Raising a lower bound with many small moment matrices: 8 electrons in 7 orbitals of uracil with its O1–C2 bond stretched to 1.95 Å

Uracil (C₄H₄N₂O₂, SMILES O=c1cc[nH]c(=O)[nH]1, with its heavy atoms numbered from the left), with its O1–C2 bond stretched from 1.21 to 1.95 Å. It lies in the xy plane. Bond lengths in Å: C3–C4 1.34. We keep 8 electrons in 7 atom-centred combinations of RHF/6-31G orbitals, and freeze the other 50. They are 1 = p(O1→C2), 2 = sp(C2→O1), 3 = pz(O1), 4 = p(O1), 5 = pz(C3), 6 = pz(C4), 7 = pz(C2).

Let a_p and b_p remove an up and a down electron from orbital p, and E_pq = a_p†a_q + b_p†b_q. Then H = Σ h_pq E_pq + ½ Σ (pq|rs) (E_pq E_rs − δ_qr E_ps) is defined by these rounded integrals, with h_pq = h_qp and (pq|rs) = (qp|rs) = (rs|pq). Any others are set to zero. That can drop small repulsion integrals, apart from their mean field, which we add to h. With that and the rounding, this H is only a model of the active space. Energies are in millihartree.
h11 = −3761, h22 = −2905, h33 = −3631, h44 = −3625, h55 = −1938, h66 = −1478, h77 = −2340, h12 = −96, h14 = −2, h24 = −4, h37 = −20, h56 = −162, h57 = −95, h67 = −33
(11|11) = 822, (11|22) = 360, (11|33) = 717, (11|44) = 713, (11|55) = 175, (11|66) = 126, (11|77) = 266, (22|22) = 721, (22|33) = 322, (22|44) = 323, (22|55) = 279, (22|66) = 184, (22|77) = 555, (33|33) = 776, (33|44) = 695, (33|55) = 168, (33|66) = 122, (33|77) = 247, (44|44) = 766, (44|55) = 169, (44|66) = 122, (44|77) = 246, (55|55) = 606, (55|66) = 324, (55|77) = 301, (66|66) = 593, (66|77) = 206, (77|77) = 579
(12|12) = 8, (13|13) = 42, (14|14) = 41, (23|23) = 2, (24|24) = 2, (27|27) = 71, (34|34) = 38, (56|56) = 6, (57|57) = 4, (67|67) = 2
(11|12) = −25, (11|35) = 2, (11|37) = −4, (11|57) = −4, (11|67) = 2, (22|12) = 8, (22|57) = −15, (22|67) = 7, (33|12) = −23, (33|35) = 2, (33|37) = −6, (33|57) = −3, (33|67) = 2, (44|12) = −22, (44|35) = 2, (44|37) = −5, (44|57) = −3, (44|67) = 2, (55|14) = 2, (55|24) = 5, (55|37) = −2, (55|56) = −4, (55|57) = −9, (55|67) = 6, (66|37) = −2, (66|56) = −9, (66|67) = 6, (77|37) = −7, (77|57) = −12, (77|67) = 5
(12|37) = 2, (13|27) = 6, (17|27) = 2, (23|27) = 3, (25|27) = −5, (26|27) = 2

E₀ is the lowest energy of this finite-basis H for 8 electrons with total spin 0. ⟨H⟩ is linear in the moments γ_pq = ⟨E_pq⟩ and Γ(pq|rs) = ⟨E_pq E_rs⟩ − δ_qr γ_ps, the spin-free one- and two-electron reduced density matrices (RDMs). As H is real, we can take the state to be real, with γ_pq = γ_qp and Γ(pq|rs) = Γ(rs|pq) = Γ(qp|sr). Minimizing ⟨H⟩ over all values of the moments that meet a chosen set of necessary conditions is a semidefinite program, and gives a lower bound (the variational 2-RDM method, or bootstrap).

Our operators are the excitations E_pq, the triplet excitations M_pq = √6 b_p†a_q, the singlet pairs S_pq = b_q a_p + b_p a_q, the triplet pairs T_pq = √6 a_q a_p, the hole pairs S† and T†, and c_p = √2 a_p and c†. The square roots only clear fractions. Averaging a state over all directions of its spin leaves γ and Γ unchanged, so we always do so, for trial states too. Then γ and Γ determine the averages of our operators' products. Normal ordering gives
⟨E_pq†E_rs⟩ = δ_pr γ_qs + Γ(qp|rs)
⟨M_pq†M_rs⟩ = 3δ_pr γ_qs − Γ(qp|rs) − 2Γ(qs|rp)
⟨T_pq†T_rs⟩ = Γ(pr|qs) − Γ(ps|qr)

The N-representability conditions that we impose are:
- Sum rules, two for the number of electrons and one for the total spin: Σ γ_pp = 8, Σ_r Γ(pq|rr) = 7γ_pq and Σ_r Γ(pr|rq) = −2γ_pq.
- Box bounds: 0 ≤ γ_pp ≤ 2, 0 ≤ Γ(pp|qq) ≤ 4, and any other γ is within ±1 and Γ within ±2.
- ⟨A†A⟩ ≥ 0 for each single operator A above.
- The square O†O has ⟨O†O⟩ ≥ 0 for every real combination O of the operators in a chosen basis, so that their moment matrix ⟨A†B⟩ is positive semidefinite. It has a block for each type of operator, and the constant 1 counts as type E. Complete blocks give the P (S, T), Q (S†, T†) and G (E, M) conditions.

This H is small enough to diagonalize, so we do that first. To make a trial state, we take the main kets of the exact lowest state, and optimize and round their amplitudes. This trial state, which we don't normalize, gives an upper bound. In its kets, pq creates the singlet pair a_p†b_q† + a_q†b_p†, and pp creates a_p†b_p†.
ψ = 50|22 33 44 56⟩ + 46|22 33 44 55⟩ + 35|12 33 44 56⟩ + 34|12 33 44 55⟩ + 26|22 33 44 66⟩ + 23|12 37 44 56⟩ + 21|12 37 44 55⟩ + 20|22 33 44 57⟩ + 19|22 33 44 67⟩ + 18|12 33 44 66⟩ + 17|12 33 44 57⟩ + 16|12 33 44 67⟩ + 14|11 37 44 56⟩ + 14|12 37 44 66⟩ + 13|11 37 44 55⟩ + 12|11 33 44 55⟩ + 12|11 33 44 56⟩ + 11|22 37 44 56⟩ − 9|12 36 44 77⟩ + 9|22 37 44 55⟩ + 8|11 37 44 66⟩ + 7|11 33 44 57⟩ − 7|11 36 44 77⟩ − 7|12 35 44 77⟩ + 6|11 33 44 66⟩ + 6|11 33 44 67⟩ − 6|11 35 44 77⟩ − 6|12 36 44 55⟩ + 6|22 37 44 66⟩ − 5|11 22 44 56⟩ + 5|12 33 44 77⟩ + 5|13 27 44 56⟩ + 5|22 33 44 77⟩ − 4|11 22 33 55⟩ − 4|11 22 33 56⟩ − 4|11 22 44 55⟩ − 4|12 36 44 57⟩ + 4|13 27 44 55⟩ − 4|22 36 44 77⟩ − 3|11 36 44 55⟩ − 3|11 36 44 57⟩ + 3|11 44 56 77⟩ + 3|13 27 44 66⟩ − 3|22 35 44 77⟩ − 3|33 44 56 77⟩ + 2|12 35 44 66⟩ + 2|12 44 56 77⟩ − 2|22 36 44 55⟩
Its energy is U ≈ −14352.817. The orbitals hold 0.74, 1.27, 1.67, 2.00, 1.07, 0.77 and 0.48 electrons. By the gap we mean U minus the lower bound, and by a gain or loss a rise or fall of the lower bound. We also solve with complete blocks beforehand, and use that bound and E₀ to judge our progress and decide when to stop.

We start with these operators in the basis:
Complete blocks: S†
The bound is then −16165.

Small matrices are cheaper than large ones, so instead of enlarging that basis we now choose small sets of operators of one type, and require each set's own moment matrix to be positive semidefinite. Sets may overlap. A step can start a new set, extend one, or merge two, and its cost is the number of new entries below the diagonal. At each step we look for moves that would rule out the current minimizer, and shortlist them by cheap estimates that use ψ. We try each candidate by solving again, and keep the one that gains most for its cost. Those that we show or work through are picked afterwards: the best of each sort of move, and a random sample of the others. Choices are made before rounding, and ties or very near ties are broken arbitrarily. Gains, losses and computed bounds follow from the rounded gaps, so a very small gain or loss shows as zero. Moments, matrix entries, weights and other diagnostics are each rounded from unrounded values, so they can disagree in the last digits, or show as zero when small. Numbers are computed in floating point unless they are called proved. Proved bounds are rounded outwards, and the windows between them come from the printed numbers. By the minimizer we mean the optimal moments, taken near their analytic centre if they aren't unique.

Steps 1 to 8, showing only what we keep:
step | gap | choice | cost | gain
1 | 1812 | start {S56, S66} | 1 | 327
2 | 1485 | start {S55, S57} | 1 | 234
3 | 1251 | start {T14†, T24†} | 1 | 53
4 | 1198 | start {T13†, T23†} | 1 | 46
5 | 1152 | start {E11, E77} | 1 | 22
6 | 1130 | add E33 to {E11, E77} | 2 | 49
7 | 1081 | start {T14, T24} | 1 | 31
8 | 1050 | start {S56, S67} | 1 | 22

The dual solution is a certificate: it writes ⟨H⟩ as the bound plus nonnegative terms, such as weighted squares. A term's slack is its value in ψ, so the slacks add up to the gap and show where the bound, or ψ, falls short. In a tight certificate, an operator's square can therefore have a large weight only if the operator nearly annihilates ψ. A certificate's split into squares isn't unique, so squares that we quote in different places can come from different splits.

Step 9. The gap is 1028. We try 19 candidates, and show 5.
Slack in each block or other part of the certificate, leaving out any that rounds to zero: box bounds 172, single operators 270, E 88, S 66, S† 317, T 16, T† 99.
Terms with most slack, taking at most one from each block: the square of T13† − 0.06 T23† with weight 178 has 99; the square of S11† + 0.24 S12† + 0.13 S77† + 0.11 S22† + … with weight 92 has 90; the square of E77 − 0.5 E11 − 0.49 E33 with weight 91 has 88.
The off-diagonal moments that lower the minimizer's energy most, relative to ψ, are Γ(22|57) = 2 (0.52 in ψ; coefficient −30 in ⟨H⟩, counting every term with this moment).
The minimizer has Γ(13|27) = −2 (0.02 in ψ; coefficient 12 in ⟨H⟩), γ11 = 1.21, γ77 = 1.06, Γ(13|31) = −0.50 and Γ(27|72) = −0.40. For O = E27 + E31,
⟨O†O⟩ = [γ77 + Γ(27|72)] + [γ11 + Γ(13|31)] + 2Γ(13|27) = 0.66 + 0.71 − 4.00 = −2.63, against 0.33 in ψ.
candidate | a violated O | ⟨O†O⟩ | in ψ | cost | gain
add the constant to {E11, E33, E77} | E11 + E33 − 2.2 | −0.62 | 0.39 | 3 | 62
start {E27, E31} | E27 + E31 | −2.6 | 0.33 | 1 | 16
start {T35†, T57†} | T57† − 0.8 T35† | −6.0 | 0.94 | 1 | 4
start {T56†, T57†} | T56† + T57† | −10 | 0.6 | 1 | 20
start {T56†, T57†, T67†} | T56† + 0.7 T57† − 0.6 T67† | −13 | 1.5 | 3 | 35
We add the constant to {E11, E33, E77}.

Step 10. The gap is 966. We try 20 candidates, and show 6.
The minimizer has γ44 = 1 (2.00 in ψ), Γ(37|44) = 2 (1.10 in ψ; coefficient −10 in ⟨H⟩), Γ(44|77) = 1.97 (0.96 in ψ), Γ(33|44) = 0.75, Γ(34|43) = −0.37, Γ(34|47) = −1.53 and Γ(47|74) = −0.98. For O = M74 + 0.7 M34,
⟨O†O⟩ = [3γ44 − 2Γ(44|77) − Γ(47|74)] + 0.49[3γ44 − 2Γ(33|44) − Γ(34|43)] − 1.4[Γ(34|47) + 2Γ(37|44)] = 0.04 + 0.92 − 3.46 = −2.50, against 2.7 in ψ.
candidate | a violated O | ⟨O†O⟩ | in ψ | cost | gain
add E44 to {1, E11, E33, E77} | E44 − E77 | −1.9 | 2.6 | 4 | 316
add E55 to {1, E11, E33, E77} | E55 − 0.5 E33 − 0.4 E11 | −0.83 | 0.45 | 4 | 44
start {E22, E66} | E66 − 0.9 E22 | −1.1 | 0.75 | 1 | 18
start {M34, M74} | M74 + 0.7 M34 | −2.5 | 2.7 | 1 | 13
start {T12†, T37†} | T12† + T37† | −6.6 | 0.04 | 1 | 20
start {T25†, T45†} | T25† + 0.8 T45† | −6.8 | 1.0 | 1 | 10
We add E44 to {1, E11, E33, E77}.

Step 11. The gap is 650. We try 21 candidates, and show 7.
Slack by part: box bounds 203, single operators 104, E 92, S 53, S† 194, T† 4.
Terms with most slack: the square of E11 + 0.89 E33 + 0.83 E44 − 3.62 + … with weight 239 has 92; the square of S55† − 0.7 S56† + 0.48 S57† − 0.26 S67† + … with weight 49 has 67.
candidate | a violated O | ⟨O†O⟩ | in ψ | cost | gain
start {E27, E31} | E27 + E31 | −2.6 | 0.33 | 1 | 15
start {E65, E67} | E67 − 0.8 E65 | −3.9 | 0.52 | 1 | 17
start {S11, S12, S77} | S11 − S12 + 0.9 S77 | −4.1 | 0.48 | 3 | 26
start {T12, T37} | T12 + 0.9 T37 | −4.5 | 0.41 | 1 | 15
start {T13, T23} | T13 − T23 | −4.3 | 0.74 | 1 | 43
start {T25, T27} | T27 − 0.9 T25 | −5.3 | 1.0 | 1 | 27
start {T46†, T47†} | T46† − T47† | −5.2 | 0.02 | 1 | 0
We start {T13, T23}.

Step 12. The gap is 607. We try 20 candidates, and show 6.
Off the diagonal, the energy is lowered most by γ57 = 0.92 (0.41 in ψ; coefficient −190 in ⟨H⟩), Γ(22|57) = 2 (0.52 in ψ; coefficient −30 in ⟨H⟩), Γ(22|67) = −2 (0.36 in ψ; coefficient 14 in ⟨H⟩) and Γ(55|67) = −2 (0.13 in ψ; coefficient 12 in ⟨H⟩).
candidate | a violated O | ⟨O†O⟩ | in ψ | cost | gain
add T27 to {T13, T23} | T27 + 0.8 T13 | −4.9 | 2.7 | 2 | 11
start {M17, M32} | M32 − 0.8 M17 | −3.9 | 0.92 | 1 | 28
start {S11, S12, S77} | S77 + 0.9 S11 − 0.9 S12 | −3.8 | 0.43 | 3 | 21
start {T56, T57} | T56 + T57 | −7.6 | 0.32 | 1 | 15
start {T25†, T45†} | T45† + 0.9 T25† | −6.9 | 0.83 | 1 | 16
start {T56†, T67†} | T56† − 0.8 T67† | −8.3 | 0.42 | 1 | 18
We start {M17, M32}.

Step 13. The gap is 579. We try 20 candidates, and show 6.
The minimizer has Γ(22|66) = 1.97 (0.97 in ψ), γ22 = 0.98, γ66 = 0.98, Γ(22|22) = 0.22 and Γ(66|66) = 0.12. For O = E22 − E66,
⟨O†O⟩ = [γ22 + Γ(22|22)] + [γ66 + Γ(66|66)] − 2Γ(22|66) = 1.20 + 1.10 − 3.94 = −1.64, against 0.93 in ψ.
candidate | a violated O | ⟨O†O⟩ | in ψ | cost | gain
add T27 to {T13, T23} | T27 + 0.8 T13 | −5.0 | 2.7 | 2 | 12
start {E22, E66} | E22 − E66 | −1.6 | 0.93 | 1 | 26
start {E22, E66, E75} | E22 − E66 − 0.9 E75 | −6.8 | 1.2 | 3 | 49
start {E25, E45} | E45 − 0.8 E25 | −2.6 | 0.26 | 1 | 18
start {E65, E67} | E67 − 0.8 E65 | −3.9 | 0.52 | 1 | 17
start {S12, S22, S77} | S22 + S77 − 0.8 S12 | −3.0 | 0.36 | 3 | 10
We start {E22, E66}.

Step 14. The gap is 553. We try 22 candidates, and show 5.
The minimizer has Γ(25|54) = 2 (0.00 in ψ; coefficient 0 in ⟨H⟩), γ55 = 1.02, Γ(25|52) = −1.00 and Γ(45|54) = −1.02. For O = E25 − E45,
⟨O†O⟩ = [γ55 + Γ(25|52)] + [γ55 + Γ(45|54)] − 2Γ(25|54) = 0.02 + 0.00 − 4.00 = −3.98, against 0.40 in ψ.
candidate | a violated O | ⟨O†O⟩ | in ψ | cost | gain
add E77 to {E22, E66} | E66 − 0.9 E77 − 0.6 E22 | −1.4 | 0.80 | 2 | 39
start {E25, E45} | E25 − E45 | −4.0 | 0.40 | 1 | 19
start {E65, E67} | E67 − 0.8 E65 | −4.0 | 0.52 | 1 | 17
start {S25, S27} | S27 − 0.8 S25 | −1.2 | 0.20 | 1 | 19
start {T25, T27} | T27 − 0.7 T25 | −3.3 | 0.71 | 1 | 24
We start {T25, T27}.

Step 15. The gap is 529. We try 22 candidates, and show 7.
The minimizer has Γ(57|66) = −1.40 (0.23 in ψ; coefficient 0 in ⟨H⟩), γ57 = 0.85 (0.41 in ψ; coefficient −190 in ⟨H⟩), Γ(66|77) = 1.16 (0.35 in ψ), γ55 = 1.03, γ77 = 0.70, Γ(55|66) = 0.16, Γ(56|65) = 0.16, Γ(56|67) = 1.79 and Γ(67|76) = −0.70. For O = M67 − 0.7 M65,
⟨O†O⟩ = [3γ77 − 2Γ(66|77) − Γ(67|76)] + 0.49[3γ55 − 2Γ(55|66) − Γ(56|65)] − 1.4[3γ57 − Γ(56|67) − 2Γ(57|66)] = 0.48 + 1.28 − 4.98 = −3.22, against 0.72 in ψ.
candidate | a violated O | ⟨O†O⟩ | in ψ | cost | gain
add E77 to {E22, E66} | E66 − 0.9 E77 − 0.6 E22 | −1.4 | 0.80 | 2 | 30
add T27 to {T13, T23} | T27 + 0.8 T13 | −5.0 | 2.7 | 2 | 11
start {E52, E54} | E52 − 0.8 E54 | −2.7 | 1.2 | 1 | 16
start {M65, M67} | M67 − 0.7 M65 | −3.2 | 0.72 | 1 | 14
start {S12, S22, S77} | S77 − 0.7 S12 + 0.7 S22 | −2.9 | 0.21 | 3 | 11
start {S25, S27} | S27 − 0.8 S25 | −1.1 | 0.20 | 1 | 20
start {T56†, T67†} | T56† − 0.8 T67† | −7.3 | 0.42 | 1 | 14
We start {S25, S27}.

Step 16. The gap is 509. We try 22 candidates, and show 7.
candidate | a violated O | ⟨O†O⟩ | in ψ | cost | gain
add E55 to {E22, E66} | E22 − 0.7 E55 − 0.6 E66 | −1.1 | 0.42 | 2 | 23
add E77 to {E22, E66} | E66 − 0.9 E77 − 0.6 E22 | −1.5 | 0.80 | 2 | 24
start {E25, E45} | E45 − 0.9 E25 | −3.4 | 0.32 | 1 | 19
start {E52, E54} | E52 − 0.9 E54 | −2.7 | 1.3 | 1 | 13
start {M25, M45} | M45 − 0.8 M25 | −2.6 | 0.76 | 1 | 14
start {T56†, T57†} | T56† + 0.9 T57† | −7.8 | 0.38 | 1 | 16
start {T56†, T67†} | T56† − 0.8 T67† | −7.6 | 0.42 | 1 | 16
We start {E25, E45}.

Step 17. The gap is 490. We try 20 candidates, and show 6.
The minimizer has Γ(56|67) = 2 (0.12 in ψ; coefficient 0 in ⟨H⟩), γ55 = 1.04, γ57 = 0.77, γ77 = 0.72, Γ(56|65) = 0.15 and Γ(67|76) = −0.72. For O = E67 − 0.8 E65,
⟨O†O⟩ = [γ77 + Γ(67|76)] + 0.64[γ55 + Γ(56|65)] − 1.6[γ57 + Γ(56|67)] = 0.00 + 0.76 − 4.43 = −3.67, against 0.52 in ψ.
candidate | a violated O | ⟨O†O⟩ | in ψ | cost | gain
add E77 to {E22, E66} | E66 − 0.9 E77 − 0.6 E22 | −1.5 | 0.80 | 2 | 24
add T27 to {T13, T23} | T27 + 0.8 T13 | −4.8 | 2.7 | 2 | 11
start {E12, E37} | E37 − 0.7 E12 | −1.9 | 0.38 | 1 | 9
start {E65, E67} | E67 − 0.8 E65 | −3.7 | 0.52 | 1 | 16
start {S22, S77} | S77 + 0.7 S22 | −0.72 | 0.73 | 1 | 6
start {T26†, T27†} | T27† + 0.9 T26† | −6.2 | 2.2 | 1 | 10
We start {E65, E67}.

Step 18. The gap is 474. We try 22 candidates, and show 6.
Slack by part: box bounds 96, single operators 6, E 133, M 7, S 56, S† 142, T 33, T† 1.
candidate | a violated O | ⟨O†O⟩ | in ψ | cost | gain
add E77 to {E22, E66} | E66 − 0.9 E77 − 0.6 E22 | −1.4 | 0.80 | 2 | 21
add T27 to {T13, T23} | T27 + 0.8 T13 | −4.9 | 2.7 | 2 | 11
start {E15, E45} | E15 − E45 | −3.7 | 0.67 | 1 | 8
start {S12, S22, S77} | S77 − 0.9 S12 + 0.9 S22 | −4.0 | 0.28 | 3 | 11
start {T13, T17, T27} | T27 + 0.9 T13 − 0.9 T17 | −17 | 1.4 | 3 | 19
start {T56†, T57†} | T56† + 0.9 T57† | −7.9 | 0.38 | 1 | 16
We start {T56†, T57†}.

Step 19. The gap is 458. We try 23 candidates, and show 6.
Terms with most slack: the square of E11 + 0.95 E44 + 0.94 E33 − 3.98 + … with weight 230 has 89; the square of S55† − 0.76 S56† + 0.52 S57† − 0.48 S66† + … with weight 57 has 56.
The minimizer has Γ(66|77) = 1.16 (0.35 in ψ), γ22 = 1.03, γ66 = 0.91, γ77 = 0.73, Γ(22|22) = 0.29, Γ(22|66) = 1.19, Γ(22|77) = 0.09, Γ(66|66) = 0.17 and Γ(77|77) = 0. For O = E66 − 0.8 E77 − 0.6 E22,
⟨O†O⟩ = [γ66 + Γ(66|66)] + 0.64[γ77 + Γ(77|77)] + 0.36[γ22 + Γ(22|22)] − 1.6Γ(66|77) − 1.2Γ(22|66) + 0.96Γ(22|77) = 1.08 + 0.47 + 0.48 − 1.86 − 1.43 + 0.09 = −1.17, against 0.72 in ψ.
candidate | a violated O | ⟨O†O⟩ | in ψ | cost | gain
add E77 to {E22, E66} | E66 − 0.8 E77 − 0.6 E22 | −1.2 | 0.72 | 2 | 19
start {M37, M77} | M37 + 0.5 M77 | −0.74 | 0.21 | 1 | 9
start {S11, S12, S77} | S77 + 0.9 S11 − 0.9 S12 | −3.9 | 0.43 | 3 | 7
start {S37, S77} | S77 − 0.7 S37 | −1.0 | 0.28 | 1 | 13
start {T15†, T45†} | T45† + 0.7 T15† | −4.2 | 0.86 | 1 | 7
start {T36†, T67†} | T36† − 0.7 T67† | −4.3 | 0.54 | 1 | 2
We start {S37, S77}.

Step 20. The gap is 445. We try 23 candidates, and show 8.
The minimizer has Γ(17|32) = 2 (−0.17 in ψ; coefficient 0 in ⟨H⟩) and Γ(12|37) = −1.72 (0.31 in ψ; coefficient 4 in ⟨H⟩). For A = T27, B = T13 and C = T17,
⟨A†A⟩ = Γ(22|77) − Γ(27|72) = 0.05
⟨A†B⟩ = Γ(12|37) − Γ(17|32) = −3.72, ⟨B†B⟩ = Γ(11|33) − Γ(13|31) = 1.75
⟨A†C⟩ = Γ(12|77) − Γ(17|72) = 3.45, ⟨B†C⟩ = Γ(11|37) − Γ(13|71) = 3.66, ⟨C†C⟩ = Γ(11|77) − Γ(17|71) = 0.86
So O = A + 0.9B − 0.9C has ⟨O†O⟩ = −17, against 1.4 in ψ.
candidate | a violated O | ⟨O†O⟩ | in ψ | cost | gain
add E55 to {E22, E66} | E22 − 0.7 E55 − 0.7 E66 | −0.74 | 0.43 | 2 | 10
add S56 to {S55, S57} | S55 − S56 | −1.7 | 0.04 | 2 | 5
start {E12, E37} | E37 − 0.8 E12 | −1.6 | 0.50 | 1 | 7
start {E26, E27} | E26 − 0.9 E27 | −2.4 | 0.25 | 1 | 6
start {E32, E71} | E32 − 0.9 E71 | −2.9 | 1.0 | 1 | 6
start {T13, T17, T27} | T27 + 0.9 T13 − 0.9 T17 | −17 | 1.4 | 3 | 18
start {T17, T23} | T17 − 0.8 T23 | −2.9 | 1.0 | 1 | 7
start {T26, T27} | T27 + 0.8 T26 | −4.6 | 2.6 | 1 | 9
We start {T26, T27}.

Steps 21 to 32, showing only what we keep:
step | gap | choice | cost | gain
21 | 436 | start {M21, M37} | 1 | 9
22 | 427 | start {T17†, T23†} | 1 | 7
23 | 420 | add E77 to {E22, E66} | 2 | 17
24 | 403 | start {S55, S56} | 1 | 9
25 | 394 | add E55 to {E22, E66, E77} | 3 | 28
26 | 366 | start {S57, S77} | 1 | 13
27 | 353 | add S66 to {S55, S57} | 2 | 22
28 | 331 | merge {S56, S66} and {S55, S56} | 1 | 10
29 | 321 | merge {S55, S57, S66} and {S55, S56, S66} | 1 | 8
30 | 313 | add S22 to {S57, S77} | 2 | 18
31 | 295.1 | start {E15, E45} | 1 | 7.5
32 | 287.6 | start {T12†, T37†} | 1 | 7.0

We stop here to keep the program small. We end with 21 sets and 42 entries, for which the bound is −14633.4 and the gap is 280.6:
set | loss if removed
1, E11, E33, E44, E77 | 664
E25, E45 | 17.8
E65, E67 | 15.5
E22, E55, E66, E77 | 141
E15, E45 | 7.6
M17, M32 | 2.0
M21, M37 | 8.3
S56, S67 | 2.9
S25, S27 | 33
S37, S77 | 0.3
S55, S56, S57, S66 | 292
S22, S57, S77 | 36
T14, T24 | 14.1
T13, T23 | 47
T25, T27 | 15.7
T26, T27 | 7.8
T14†, T24† | 0.1
T13†, T23† | 3.2
T56†, T57† | 13.8
T17†, T23† | 8.8
T12†, T37† | 7.0
Merging all the sets of each type would take 186 entries and leave a gap of 219.8.

Completing every block, which gives all of P, Q and G, would leave a gap of 25.26. Adding the T1 and T2 conditions as well, ⟨O†O + OO†⟩ ≥ 0 for every cubic O, would leave 7.95.

The sum-of-squares certificate for the conditions that we chose, rounded to rational numbers and verified in exact arithmetic, proves E₀ ≥ −14633.5. These are some of its main squares:
weight | operator | slack
289 | E11 + 0.89 E44 + 0.86 E33 − 3.91 + … | 91
79 | S66 − 0.62 S56 + 0.2 S57 − 0.04 S55 | 1
68 | S56† + 0.71 S66† + 0.49 S55† − 0.07 S57† + … | 3
64 | S55 − 0.57 S57 − 0.52 S56 | 4
22 | T13 − 0.81 T23 | 9
13 | T14 − 0.91 T24 | 9
The operator S66 − 0.8 S56 takes an electron from the antibonding combination of pz(C4) and pz(C3), φ6 − 0.8φ5 (where φ_p is orbital p), which holds only 0.07 electrons. So its square averages to only 0.086 in ψ, against 0.30 for S66 alone.
The operator S56† + 0.8 S66† puts an electron into the bonding combination of pz(C3) and pz(C4), φ5 + 0.8φ6, which already holds 1.78 electrons. So its square averages to only 0.21 in ψ, against 1.2 for S56† alone.
The operator S55 − 1.2 S56 takes an electron from the antibonding combination of pz(C3) and pz(C4), φ5 − 1.2φ6, which holds only 0.06 electrons. So its square averages to only 0.12 in ψ, against 0.91 for S55 alone.

With the trial state, we have proved −14633.5 ≤ E₀ ≤ −14352.8, a window of 280.7. Our earlier diagonalization gave E₀ ≈ −14358.6, so the lower bound is off by 274.9 and the upper by 5.8.